Delsarte–Yudin and Cohn–Woo three-point bounds for 31 particles on the sphere S⁷ with the image-screened repulsion 1/r − 1/√(r² + 1.44)

N = 31 classical particles lie on the unit sphere in ℝ⁸, and r is the chord between two. The energy E sums 1/r − 1/√(r² + 1.44) over all 465 pairs, and E₀ is its minimum.

Bounds are rounded outwards (lower ones down, upper ones up). The percentages that pairs and triples leave or close come from the printed bounds.

Write 1/r − 1/√(r² + 1.44) as f(t), with t = x·y = 1 − r²/2. The zonal polynomials of S⁷ are P₁ = t, P₂ = (8t² − 1)/7, P₃ = (10t³ − 3t)/7, P₄ = (40t⁴ − 20t² + 1)/21, … By the addition theorem, each structure factor S_k = 1 + (2/31) Σ_pairs P_k(t) is a sum of squares. For h = Σ c_k P_k,
E = 480.5 c₀ − 15.5 h(1) + Σ_pairs (f − h) + 15.5 Σ_(k≥1) c_k S_k,
so E₀ ≥ 480.5 c₀ − 15.5 h(1) if h ≤ f and c₁, c₂, … ≥ 0.

Where should h touch f? The uniform moments are ⟨t^j⟩ = 0, 1/8, 0, 3/80, … If S₁ to S_m vanished, a particle's 30 partners would have Σ t^j = 31⟨t^j⟩ − 1 = −1, 23/8, −1, 13/80, … up to j = m. Rule m, the Gauss or Radau quadrature for these sums, puts w partners at each root t of a polynomial. As f's derivatives are nonnegative, its Hermite interpolant there is an h ≤ f. Each has c_k ≥ 0, and proves E₀ ≥ 15.5 Σ w f. The last column is the rule's own 1 + Σ w P_(m+1)(t), which no real configuration can make negative. All entries are calculated from the unrounded t and w.
m | polynomial | t (w) | f(t) | lower bound | S_(m+1)
1 | 30t + 1 | −1/30 (30) | 0.1616 | 75.14 | −3.2
2 | (t + 1)(232t − 15) | −1 (2.76), 0.065 (27.24) | 0.07125, 0.1815 | 79.69 | −2.5
3 | 176t² + 56t − 15 | −0.492 (9.33), 0.173 (20.67) | 0.1035, 0.2092 | 81.983 | 0.76
At m = 4 the rule needs w = −1.9 at t = −1. Rule 3 has S₅ = 2.0, S₆ = 1.1, S₇ = 0.45, S₈ = 1.0, S₉ = 1.2, and nothing negative up to k = 16, so by duality those degrees add nothing.

For an explicit h of degree 3, round the nodes to −0.5, −0.5, 0.2, 0.2 (doubled where h is tangent). Calculated unrounded and shown to 5 decimals, f's divided differences are
order 0: 0.10277, 0.10277, 0.21703, 0.21703
order 1: 0.08556, 0.16323, 0.30544
order 2: 0.11095, 0.20316
order 3: 0.13174
h = 0.10277 + 0.08556(t + 0.5) + 0.11095(t + 0.5)² + 0.13174(t + 0.5)²(t − 0.2)
= 0.1667 + 0.2031t + 0.21634t² + 0.13174t³
= 0.19375 + 0.24262 P₁ + 0.1893 P₂ + 0.09222 P₃.
Here f − h = (t + 0.5)²(t − 0.2)² f⁽⁴⁾(ξ)/24 ≥ 0, h(1) = 0.7179 and E₀ ≥ 81.96.

Could real particles follow rule 3? Call its shells A, B. The polynomials ℓ_a = Σ ℓ_ak P_k that are 1 on shell a and 0 on the others are 0.2607 − 1.5039 P₁, 0.7393 + 1.5039 P₁. Sums of their products would be uniform averages, so a pair in shell c, at t, would carry 31 Σ ℓ_ak ℓ_bk P_k(t)/n_k − ℓ_a(1)δ_bc − ℓ_b(1)δ_ac triangles with the other sides a and b, where n_k = 1, 8 counts harmonics. The table uses the unrounded t and ℓ.
ab on c | Gram determinant | count
AA on A | 0.038 | 0.286
AB on A | 0.57 | 8.04
BB on A | 0.669 | 12.633
AA on B | 0.57 | 3.627
AB on B | 0.669 | 5.699
BB on B | 0.92 | 13.975
The counts aren't all integers. About one particle, each of its B partners would see others at azimuthal cosines −0.538 (×5.699), 0.148 (×13.975), so (from the unrounded values) their structure factors on S⁶ would start 0, 0, 0.24, 1.03, 1.85, 0.86.

For three distinct particles x, y, z let u = x·y, v = x·z, p = y·z − uv and q = (1 − u²)(1 − v²). The zonal polynomials of the azimuths about x become Q₀ = 1, Q₁ = p, Q₂ = (7p² − q)/6, Q₃ = (3p³ − pq)/2, Q₄ = (33p⁴ − 18p²q + q²)/16, Q₅ = (143p⁵ − 110p³q + 15pq²)/48, … Averaged over triples, M_k[i, j] = 29⟨u^i v^j Q_k⟩ + ⟨u^(i+j) (1 − u²)^k⟩ is positive semidefinite, by the same addition theorem, and the Gram determinant requires q ≥ p². A semidefinite program adds this up to total degree D, and interval arithmetic verifies its bound.
D | moments | nearest shells t (w) with w > 0.06, uncertified | lower bound | seconds
6 | 22 | −0.49 (9.3), 0.17 (20.7) | no gain | 0.2
8 | 40 | −0.49 (9.3), 0.17 (20.7) | no gain | 0.2
10 | 66 | −0.49 (9.3), 0.17 (20.7) | no gain | 0.5
12 | 101 | −0.49 (9.3), 0.17 (20.7) | no gain | 1.1

The best of 1000 numerical descents has, numerically, 8 kinds of site, with t from −0.625 to 0.328. Its verified energy gives 81.983 ≤ E₀ ≤ 82.143. Random positions average 94.92, so the correlation energy (the amount that the upper bound saves) is 12.78. Pairs alone leave 1.3% of the correlation energy. Triples close 0% of that at D = 6, 0% at D = 8, 0% at D = 10 and 0% at D = 12, leaving 1.3%.